Completing the square for a well between two plateaus

(a) A particle on the line has H = −d²/dx² + V with V = (1/4) tanh⁴x + 4 tanh²x − 2 tanh x (ħ²/2m = 1). E₀ is its lowest energy. Bound E₀ from below by factorizing H, and from above by a trial state.
(b) As in (a), with V = (1/4) tanh⁴x + 20 tanh²x − 2 tanh x.
(c) As in (a), with V = (1/4) tanh⁴x + 36 tanh²x − 2 tanh x.

Bounds are rounded outwards (lower ones down, upper ones up). Gaps, and the percentages by which bounds miss, come from the rounded numbers as printed.

(a) Put t = tanh x ∈ (−1, 1), so that t′ = 1 − t² and V = t⁴/4 + 4t² − 2t, which tends to 25/4 on the left and 9/4 on the right.

For real W(x), integrating ‖ψ′ + Wψ‖² by parts gives H = A†A + U, with A = d/dx + W and U = V + W′ − W². As A†A ≥ 0, E₀ ≥ inf U, and a number lies under U if the difference can be written with no negative term.

With W = at, U = t⁴/4 + (−a² − a + 4)t² − 2t + a, and inf U is largest near a = 1.11. For W = t,
  W′ = 1 − t² and W² = t²
  U = t⁴/4 + 2t² − 2t + 1
  U − 1/2 = t⁴/4 + 2t² − 2t + 1/2 = 2(t − 1/2)² + t⁴/4 ≥ 0
so E₀ ≥ 1/2 = 0.5.

With W = bt + a, U = t⁴/4 + (−b² − b + 4)t² − (2ab + 2)t + b − a², and inf U is largest near a = −0.623 and b = 1.60. For W = 8t/5 − 5/8,
  W′ = 8/5 − 8t²/5 and W² = 64t²/25 − 2t + 25/64
  U = t⁴/4 − 4t²/25 + 387/320
  U − 591/500 = t⁴/4 − 4t²/25 + 219/8000 = (1/4)(t² − 8/25)² + 71/40000 ≥ 0
so E₀ ≥ 591/500 = 1.182.

Upper bound. The mean energy of any trial state is at least E₀. Take ψ = φ = e^(3x/5) (sech x)^(8/5), so that ψ′/φ = 3/5 − 8t/5. Averaging over the normalized φ², (n + 16/5)⟨tⁿ⁺¹⟩ = n⟨tⁿ⁻¹⟩ + (6/5)⟨tⁿ⟩, so ⟨t⟩ = 3/8, ⟨t²⟩ = 29/84 and ⟨t⁴⟩ = 1187/5642. Then
  kinetic = ⟨64t²/25 − 48t/25 + 9/25⟩ = 464/525 − 18/25 + 9/25 = 11/21
  potential = ⟨t⁴/4 + 4t² − 2t⟩ = 1187/22568 + 29/21 − 3/4 = 46279/67704
and E₀ ≤ 11/21 + 46279/67704 = 81743/67704 < 1.20736.

So 1.18200 ≤ E₀ ≤ 1.20736, a gap of 2.4% of the binding energy (1.04 below the continuum at 9/4). Numerically (uncertified) E₀ ≈ 1.207055. On the same scale the lower bounds 0.50000 and 1.18200 miss it by 68% and 2.4%, and the upper by 0.029%. In the numerical state, and for the last W, ⟨A†A⟩ makes up 1% of E₀ − 591/500 and ⟨U − 591/500⟩ the other 99%.

(b) Put t = tanh x ∈ (−1, 1), so that t′ = 1 − t² and V = t⁴/4 + 20t² − 2t, which tends to 89/4 on the left and 73/4 on the right.

With W = at, U = t⁴/4 + (−a² − a + 20)t² − 2t + a, and inf U is largest near a = 3.67. For W = 7t/2,
  W′ = 7/2 − 7t²/2 and W² = 49t²/4
  U = t⁴/4 + 17t²/4 − 2t + 7/2
  U − 13/4 = t⁴/4 + 17t²/4 − 2t + 1/4 = 4(t − 1/4)² + t⁴/4 + t²/4 ≥ 0
so E₀ ≥ 13/4 = 3.25.

Upper bound. Take ψ = φ = e^(x/4) sech⁴x, so that ψ′/φ = 1/4 − 4t. Averaging over the normalized φ², (n + 8)⟨tⁿ⁺¹⟩ = n⟨tⁿ⁻¹⟩ + (1/2)⟨tⁿ⟩, so ⟨t⟩ = 1/16, ⟨t²⟩ = 11/96 and ⟨t⁴⟩ = 271/8448. Then
  kinetic = ⟨16t² − 2t + 1/16⟩ = 11/6 − 1/8 + 1/16 = 85/48
  potential = ⟨t⁴/4 + 20t² − 2t⟩ = 271/33792 + 55/24 − 1/8 = 73487/33792
and E₀ ≤ 85/48 + 73487/33792 < 3.9456.

So 3.2500 ≤ E₀ ≤ 3.9456, a gap of 17% of the zero-point energy (4.00). Numerically (uncertified) E₀ ≈ 3.94549. On the same scale the lower bound misses it by 17%, and the upper by 0.0028%. In the numerical state, ⟨A†A⟩ makes up 11% of E₀ − 13/4 and ⟨U − 13/4⟩ the other 89%.

(c) Put t = tanh x ∈ (−1, 1), so that t′ = 1 − t² and V = t⁴/4 + 36t² − 2t, which tends to 153/4 on the left and 137/4 on the right.

With W = at, U = t⁴/4 + (−a² − a + 36)t² − 2t + a, and inf U is largest near a = 5.24. For W = 16t/3,
  W′ = 16/3 − 16t²/3 and W² = 256t²/9
  U = t⁴/4 + 20t²/9 − 2t + 16/3
  U − 293/60 = t⁴/4 + 20t²/9 − 2t + 9/20 = (20/9)(t − 9/20)² + t⁴/4 ≥ 0
so E₀ ≥ 293/60 > 4.883.

Upper bound. Take ψ = φ = e^(x/4) (sech x)^(11/2), so that ψ′/φ = 1/4 − 11t/2. Averaging over the normalized φ², (n + 11)⟨tⁿ⁺¹⟩ = n⟨tⁿ⁻¹⟩ + (1/2)⟨tⁿ⟩, so ⟨t⟩ = 1/22, ⟨t²⟩ = 15/176 and ⟨t⁴⟩ = 31/1664. Then
  kinetic = ⟨121t²/4 − 11t/4 + 1/16⟩ = 165/64 − 1/8 + 1/16 = 161/64
  potential = ⟨t⁴/4 + 36t² − 2t⟩ = 31/6656 + 135/44 − 1/11 = 218325/73216
and E₀ ≤ 161/64 + 218325/73216 < 5.498.

So 4.883 ≤ E₀ ≤ 5.498, a gap of 11% of the zero-point energy (5.52). Numerically (uncertified) E₀ ≈ 5.4925. On the same scale the lower bound misses it by 11%, and the upper by 0.10%. In the numerical state, ⟨A†A⟩ makes up 6% of E₀ − 293/60 and ⟨U − 293/60⟩ the other 94%.